A Delsarte–Yudin test of the axes through an eigenspace embedding of the point graph of a generalized quadrangle of order (3, 3) as a ground state of 1/r on ℝP²³

N = 40 undirected axes in ℝ²⁴ act as classical particles. Two at an angle θ have the distance r = sin θ. The energy E sums 1/r over all 780 pairs, and E₀ is its minimum. The candidate is the axes through the vertices of the point graph of a generalized quadrangle of order (3, 3), which is distance-regular with intersection array {12, 9; 1, 4}, projected on the eigenspace 2 of its adjacency matrix and normalized.

Bounds are rounded outwards (lower ones down, upper ones up). Unlike other decimals, differences from a bound (also as percentages) use its printed value.

A vertex has 12, 27 others at graph distances 1, 2. The eigenvalue equation for the inner products t_i at distance i reads 12t₁ = 2, 1 + 2t₁ + 9t₂ = 2t₁, so they are 1/6, −1/9. Their squares sum to 5/3 over all vertices, which confirms the dimension 40/(5/3) = 24. For axes these inner products are squared.

With t = cos²θ, a pair has f(t) = 1/(1 − t)^(1/2). The zonal polynomials of ℝP²³ are P₁ = (24t − 1)/23, P₂ = (728t² − 156t + 3)/575, P₃ = (1792t³ − 840t² + 84t − 1)/1035, … Decimals are calculated from unrounded values, and then rounded.
t | partners n | f | P₁ | P₂ | P₃
1/81 | 27 | 1.00623059 | −19/621 | 311/150903 | −8.4657×10⁻⁵
1/36 | 12 | 1.01418511 | −1/69 | −5/3726 | 211/301806
So E/N = ½ Σ n f = 19.6692236. The candidate's structure factors S_k = 1 + Σ n P_k are S₁ = 0, S₂ = 5810/5589, S₃ = 1.0061, so it's a 1-design. Any configuration's S_k are sums of squares, and for h = Σ c_k P_k,
2E/N = 40c₀ − h(1) + Σ n (f − h) + Σ_(k≥1) c_k S_k.
A bound needs h ≤ f and c₁, c₂, … ≥ 0.

Interpolating f at its own 1/81, 1/81, 1/36, 1/36 gives Newton coefficients 1.00623059, 0.509404236, 0.391935521, 0.335503391, and h = 1.02292134 + 0.573270638 P₁ + 0.419875712 P₂ + 0.193775675 P₃. It proves E₀/N ≥ 19.3535, and misses the candidate by (c₂S₂ + c₃S₃)/2 ≈ 0.316.

With S₁ = 0 the 39 partners have the mean t = 2/117, so Jensen's inequality suggests a tangent nearby. At t = 1/59, f = 1.00858385 and f′ = 0.512986613, so the tangent is h = 1.0212636 + 0.49161217 P₁. The slack f − h = (t − 1/59)² f⁽²⁾(ξ)/2 is nonnegative, like every derivative of f. Hence E₀/N ≥ (40c₀ − h(1))/2 ≈ (40 × 1.0212636 − 1.51287577)/2, and
19.668834 ≤ E₀/N ≤ 19.669224.

These bounds differ by 0.000390, which is 0.14% of the 0.279 saved over random positions. Of the slack, 28.6% comes from t = 1/81 and 71.4% from t = 1/36. The candidate is not a ground state: numerical descent reaches a verified E/N ≤ 19.669104, which is below the candidate's E/N by 0.000120, or 31% of the gap. So 19.668834 ≤ E₀/N ≤ 19.669104.